Zero-point isotope shift between ¹³⁸Ba¹²⁸Te and ¹³⁸Ba¹³⁰Te

The ¹Σ⁺ state of ¹³⁸Ba¹²⁸Te, not rotating, is modelled in cm⁻¹ on the whole line by

H = −0.3073875 d²/dx² + V, V = 30260y² + 200y³ − 500y⁴ − 600y⁵, y = 1 − e⁻ˣ < 1.

Here x = 1.1(r − 2.934) for a bond length r in Å, and the reduced mass 66.35836 u gives the kinetic coefficient K = 0.3073875. V was fitted to CCSD(T)/def2-TZVPP energies from 2.65 to 3.31 Å (rms error 0.8 cm⁻¹ about its unrounded minimum) and made to keep a single well outside that range; the rounded numbers define H.

For ¹³⁸Ba¹³⁰Te (reduced mass 66.89314 u) V is the same and K = 0.3049301. With E(K) the lowest eigenvalue, bound Δ = E(0.3073875) − E(0.3049301), and the rms spread of r in ¹³⁸Ba¹²⁸Te. All claims are about this model, not about experiment.

Bounds, including derived ones and any figure marked "at least", are rounded outwards (lower ones down, upper ones up). Percentages of Δ come from the printed bounds, and ⟨V⟩ is the printed upper bound less the kinetic energy.

Sturm's theorem gives V ≥ 29360y², a Morse curve, so at each K used below

E(K) ≥ √(29360K) − K/4.

This is 94.92 for ¹³⁸Ba¹²⁸Te and 94.54 for ¹³⁸Ba¹³⁰Te. The state exp(−px − be⁻ˣ) has kinetic energy Kp/2. For ¹³⁸Ba¹²⁸Te, p = 313.2 and b = 313.7 give 48.1368825 and ⟨V⟩ ≈ 48.2275074, so E ≤ 96.3643899, with energy variance 0.002522. For ¹³⁸Ba¹³⁰Te, p = 314.5 and b = 315 give 47.9502582 and ⟨V⟩ ≈ 48.0284867, so E ≤ 95.9787449, with energy variance 0.002392. From V ≥ 29300y², the next levels are at least 284 and 282.8. Temple's inequality subtracts 0.002522/187.64 and 0.002392/186.82, leaving the lower bounds 96.3643763 and 95.9787320.

Subtracting gives −1.1 ≤ Δ ≤ 1.9 with the Morse bound, which does not even fix the sign. But H is linear in K, so E(K) is concave, and the slope Δ/0.0024574 lies between those of chords reaching a distance h further out on either side, to fictitious masses. Errors in E are then multiplied by 0.0024574/h, while curvature costs more as h grows. With h = 0.05, the Morse formula gives E(0.3573875) ≥ 102.34 and E(0.2549301) ≥ 86.45, so

(102.34 − 96.3643899)/0.05 ≤ Δ/0.0024574 ≤ (95.9787449 − 86.45)/0.05, or 0.29 ≤ Δ ≤ 0.47.

The table repeats this with three grades of bound on E, each also calculated at the fictitious masses. The last multiplies the trial state by a sextic in y (4 ms per mass), which gives [96.3643802, 96.3643803] and [95.9787359, 95.9787360] for the two real ones.

Δ from | Morse | Temple | Temple, 7 functions
subtraction | [−1.1, 1.9] | [0.385631, 0.385658] | [0.3856442, 0.3856444]
h = 0.2 | [0.31, 0.50] | [0.33, 0.49] | [0.33, 0.49]
h = 0.05 | [0.29, 0.47] | [0.370, 0.404] | [0.370, 0.404]
h = 0.01 | [0.02, 0.74] | [0.3817, 0.3897] | [0.3817, 0.3897]
h = 0.003 | [−0.9, 1.6] | [0.3839, 0.3874] | [0.3839, 0.3874]
h = 0.0006 | [−6, 7] | [0.3846, 0.3867] | [0.3846, 0.3867]

With the Morse bound, chords at h = 0.05 narrow the width from 778% of Δ to 47%. With Temple's, subtraction (0.0070% of Δ) beats the best chords (0.54%, at h = 0.0006). With 7 functions, subtraction (5.2×10⁻⁵% of Δ) beats the best chords (0.54%, at h = 0.0006). The table's best ends give 0.3856442 ≤ Δ ≤ 0.3856444 cm⁻¹. The harmonic rule √30260·(√0.3073875 − √0.3049301) = 0.3862850 is too high by at least 0.00064; less the Morse term 0.0024574/4 it is 0.3856707, too high by at least 2.6×10⁻⁵.

The slope dE/dK is ⟨−d²/dx²⟩. Chords to K = 0.3073875 ± 0.0003, with 11 functions, put it between 156.578 and 156.656, so Heisenberg's inequality gives Var x ≥ 1/(4·156.656). In the other direction, the sum rule Σₙ(Eₙ − E₀)|x₀ₙ|² = 0.3073875 gives Var x ≤ 0.3073875/(E₁ − E₀). From V ≥ 29300y², E₂ ≥ 472, and Lehmann's method with 10 functions proves E₁ − E₀ ≥ 192.264. Dividing by the scale 1.1 Å⁻¹, the rms spread of r in ¹³⁸Ba¹²⁸Te lies in [3.6316, 3.6350] pm. A grid solution has 3.6335 pm, with 0.16% of the sum rule beyond n = 1 (both uncertified). The harmonic value 3.62908 pm is too low by at least 0.0025 pm.

Gaps and ratios use the printed bounds unless stated. Intermediate decimals and uncertified values are each rounded from full precision, but the Morse term is subtracted from the harmonic rule as printed.